Rydberg blockade on a 19-site patch of the Lieb lattice, at detuning Δ = 2

19 atoms sit on a square grid of spacing 1 (dots are empty):
  .  .  .  .  1  .  .
  .  .  .  .  2  .  .
  .  .  .  .  3  4  5
  .  .  .  .  6  .  7
  8  9 10 11 12 13 14
  .  . 15  . 16  .  .
  .  . 17 18 19  .  .
A radius of 1.6 blockades 32 pairs. No such pair may be doubly excited. In units of half the Rabi frequency, H = −Σ σˣᵢ − Δk on the allowed configurations, where k counts excited atoms and Δ = 2. Bound the lowest energy E₀.

Bounds, including those on Hψ/ψ, ⟨k⟩ and the cliques' levels, are rounded outwards (lower ones down, upper ones up). Widths come from the printed bounds.

Keeping the blockade only inside the cliques {1}, {2,3,4}, {5}, {6,11,12}, {7,13,14}, {8}, {9,10,15}, {16,18,19}, {17} enlarges the space, which can only lower the energy. Each clique is then a superatom whose drive grows as √size, with lowest level −(2 + √(4 + 4×3))/2 = −3 and −(2 + √(4 + 4×1))/2 > −2.415, so E₀ ≥ −5×3 − 4×2.415 = −24.66.

Off-diagonal elements are ≤ 0, so E₀ ≥ min Hψ/ψ for any ψ > 0 (Barta). The N(k) configurations with k excitations leave at most F(k) atoms free to be excited. Take ψ = 1.29ᵏ. Then Hψ/ψ (last column) is lowest for an excited set that leaves the most free:
k | N | such a set | its free atoms | F | −k/1.29 − 2k − 1.29F ≥
0 | 1 | {} | {1…19} | 19 | −24.51
1 | 19 | {1} | {3…19} | 17 | −24.71
2 | 139 | {1,8} | {3…7,10…19} | 15 | −24.91
3 | 507 | {1,3,5} | {8…19} | 12 | −23.81
4 | 1001 | {1,3,5,8} | {10…19} | 10 | −24.01
5 | 1089 | {1,3,5,8,14} | {10,11,12,15…19} | 8 | −24.2
6 | 637 | {1,3,5,8,10,14} | {12,16,17,18,19} | 5 | −23.11
7 | 189 | {1,3,5,8,10,12,14} | {17,18,19} | 3 | −23.3
8 | 25 | {1,3,5,8,10,12,14,17} | {19} | 1 | −23.5
9 | 1 | {1,3,5,8,10,12,14,17,19} | {} | 0 | −24.98
So this ψ gives E₀ ≥ −24.98. From above, ψ = 3.1ᵏ weights the rows by N×9.61ᵏ, mostly k = 5 (2.0%), k = 6 (11.0%), k = 7 (31.5%), k = 8 (40.0%) and k = 9 (15.4%). The unrounded weights give ⟨k⟩ ≥ 7.551, so E₀ ≤ −(2 + 2/3.1)⟨k⟩ ≤ −19.97.

Now let ψ be any function of k. Barta gives E₀ ≥ −23.52 if every ratio r(k) = ψ(k+1)/ψ(k) has F(k)r(k) ≤ 23.52 − 2k − k/r(k−1). Rounding each down:
  r(0) = 23.52/19 → 1.237
  r(1) = (23.52 − 2 − 1/1.237)/17 → 1.218
  r(2) = (23.52 − 4 − 2/1.218)/15 → 1.191
  r(3) = (23.52 − 6 − 3/1.191)/12 → 1.25
  r(4) = (23.52 − 8 − 4/1.25)/10 → 1.232
  r(5) = (23.52 − 10 − 5/1.232)/8 → 1.182
  r(6) = (23.52 − 12 − 6/1.182)/5 → 1.288
  r(7) = (23.52 − 14 − 7/1.288)/3 → 1.361
  r(8) = (23.52 − 16 − 8/1.361)/1 → 1.641
and finally 23.52 − 18 − 9/1.641 ≈ 0.036 ≥ 0. This is a tridiagonal eigenproblem with squared off-diagonals (k+1)F(k) = 19, 34, 45, 48, 50, 48, 35, 24, 9. Rayleigh's upper bound replaces F(k) by its mean (k+1)N(k+1)/N(k), giving 19, 2²×139/19 ≈ 29.3, 3²×507/139 ≈ 32.8, 4²×1001/507 ≈ 31.6, 5²×1089/1001 ≈ 27.2, 6²×637/1089 ≈ 21.1, 7²×189/637 ≈ 14.5, 8²×25/189 ≈ 8.47, 9²×1/25 ≈ 3.24.

Or each excited atom brings its own factor:
atoms | neighbours | factor | true occupation ≈
1, 8 | 1: {2} | 1.91 | 0.84
5, 17 | 5: {4,7} | 1.99 | 0.84
14, 19 | 14: {7,13} | 1.88 | 0.84
2, 9 | 2: {1,3,4} | 0.72 | 0.004
3, 10 | 3: {2,4,6} | 1.88 | 0.83
7, 18 | 7: {4,5,13,14} | 0.33 | 0.003
12 | 12: {6,11,13,16} | 1.77 | 0.81
4, 15 | 4: {2,3,5,6,7} | 0.33 | 0.003
6, 11 | 6: {3,4,11,12,13} | 0.72 | 0.005
13, 16 | 13: {6,7,12,14,16} | 0.72 | 0.004
Of the 3608 configurations, none is worse than the first of these three:
  {2,5,6,8,10,14,16,17} excited, none free: −16 − 3/0.72 − 2/1.99 − 1/1.91 − 2/1.88 ≥ −22.760
  {2,5,6,8,14,15,16} excited, none free: −14 − 3/0.72 − 1/1.99 − 1/1.91 − 1/1.88 − 1/0.33 ≥ −22.755
  {2,6,7,8,10,16,17} excited, none free: −14 − 3/0.72 − 1/0.33 − 1/1.91 − 1/1.88 − 1/1.99 ≥ −22.755
So E₀ ≥ −22.760, against −24.98 with one factor.

Barta's and Rayleigh's bounds, each optimized separately, with parameters counted after symmetry and widths relative to the 3.817 that driving provably gains below −18:
  ψ(k), from the two tridiagonal eigenvalues (9 parameters): [−23.5153, −20.1040], 89%
  a factor per excited atom (10 parameters): [−22.7445, −21.8117], 24%
  × a function of k (18 parameters, 0.1 s): [−22.2620, −21.8130], 12%
  × a factor per free atom (25 parameters, 0.4 s): [−21.8585, −21.8168], 1.1%
  × pair factors at distance 2 in the blockade graph (45 parameters, 2 s): [−21.8396, −21.8168], 0.60%
  eigenvector (all 3608 configurations): [−21.8171, −21.8170]

Eigenvectors also give E₀ ≥ −19.9677 at Δ = 1.75 and −23.7323 at 2.25. By concavity in Δ, the ground state's ⟨k⟩ lies between 4(21.817 − 19.9677) = 7.3972 and 4(23.7323 − 21.817) = 7.6612.